A donor in a square quantum well in a strong magnetic field

A unit charge sits at the origin, and the electron is kept to −1 < z < 1 by hard walls, with no image forces. In effective atomic units the nonrelativistic electron has H = ½(p + A)² − 500 − 1/r, with A = 500(−y, x, 0), so B = 1000, and the lowest Landau level is at 0. In the 3D continuum, enclose E, the second level with L_z = −1.

Bounds, including those on constants and percentages, are rounded outwards (lower ones down, upper ones up), as are the least and greatest depths. Gaps and percentages come from the printed numbers.

Binding is measured from the empty well's second level, ½π² ≈ 4.934802.

The Landau level n costs 1000n. Let Vₙ(z) be the attraction's element between levels 0 and n. A unit charge at the origin has V₀ = √500·[(1 − 2ζ²)g + 2ζ]/2, with ζ = √500·|z| and g = √π exp(ζ²) erfc ζ. That peaks at ½√(500π) ≤ 19.9, where (Vₙ/V₀)² = 1/8, 3/64 and 25/1024 for n = 1, 2, 3, and falls as 1/|z| − 0.002/|z|³. On n ≥ 1, a computed matrix norm gives 1/r ≤ 0.73n√B, so the attraction and E use at most 0.73/√1000 + 4.9349/1000 ≤ 0.029 of those levels' cost. Completing the square on them puts E between the second levels of the 1D wells V₀ and
  W = V₀ + Y/0.971,  Y = Σ Vₙχₙ over all n ≥ 1.
Freezing z gives χₙ = Vₙ/(1000n), and Schur's test allows the smoothed χₙ = (1000n + ½p_z²)⁻¹Vₙ, taken on the whole line. The table's Y is summed from unrounded Vₙ.
z | axial attraction | V₀ | V₁ | V₂ | frozen Y | smoothed Y
0 | ∞ | 19.8 | 7.01 | 4.3 | 0.066 | 0.048
0.015 | 66.7 | 18.4 | 5.74 | 3.1 | 0.040 | 0.034
0.03 | 33.3 | 16.1 | 4.01 | 1.8 | 0.018 | 0.018
0.06 | 16.7 | 12.0 | 1.87 | 0.58 | 0.0037 | 0.0045
0.12 | 8.33 | 7.43 | 0.509 | 0.078 | 2.6e-4 | 3.4e-4
0.3 | 3.33 | 3.26 | 0.0477 | 0.0017 | 2.3e-6 | 2.4e-6

The nodes of u″ = −q²u, q² = 2(depth + ε), count the levels below ε. Take ε = 2.13 with the frozen W's greatest depth in each step, and ε = 2.75 with V₀'s least. Start from u(0) = 0, by symmetry, and carry q and u′/u unrounded.
z | greatest | q | final u′/u | least | q | final u′/u
0 to 0.09 | 19.9 | 6.64 | 9.76 | 9.23 | 4.89 | 10.4
0.09 to 0.14 | 9.27 | 4.77 | 5.74 | 6.53 | 4.31 | 6.18
0.14 to 0.19 | 6.56 | 4.17 | 3.76 | 5 | 3.94 | 4.11
0.19 to 0.24 | 5.02 | 3.78 | 2.55 | 4.02 | 3.68 | 2.84
0.24 to 0.29 | 4.05 | 3.52 | 1.71 | 3.36 | 3.50 | 1.94
0.29 to 0.35 | 3.38 | 3.32 | 0.940 | 2.8 | 3.33 | 1.13
0.35 to 0.41 | 2.82 | 3.15 | 0.321 | 2.4 | 3.21 | 0.473
0.41 to 0.48 | 2.42 | 3.02 | −0.319 | 2.06 | 3.10 | −0.204
0.48 to 0.57 | 2.07 | 2.90 | −1.13 | 1.74 | 3.00 | −1.05
0.57 to 0.7 | 1.75 | 2.79 | −2.57 | 1.41 | 2.88 | −2.55
0.7 to 1 | 1.43 | 2.67 | −956 | 0.997 | 2.74 | 2180 (after a node)
With 0 and 1 nodes in z > 0, 2.13 ≤ E ≤ 2.75.

With fine steps, and χ₁ to χ_N smoothed and used in the trial f(z)(|0⟩ + Σχₙ|n⟩):
N | lower | upper | gap/binding | seconds
0 | 2.48165 | 2.48190 | 0.010% | 0.2
1 | 2.48165 | 2.48187 | 0.0090% | 0.2
3 | 2.48165 | 2.48187 | 0.0090% | 0.2
Relative gaps use the electron's binding energy at the best upper bound, 2.452932. The adiabatic approximation, which keeps V₀ alone, has its level between 2.48170 and 2.48190. So the fine steps account for a gap of at most 0.0082%, and that approximation misses at most 0.011% of the binding.

The adiabatic state has ⟨V₀⟩ ≈ 2.55 and √⟨z²⟩ ≈ 0.507 (uncertified), and rms distance from the axis √(4/1000) ≈ 0.0632.

Varying the lower wall's z at fixed width:
lower wall's z | lower | upper
0 | 3.38372 | 3.38387
−0.25 | 1.68019 | 1.68039
−0.5 | 1.61015 | 1.61034
−0.75 | 2.10262 | 2.10283
−1 | 2.48165 | 2.48187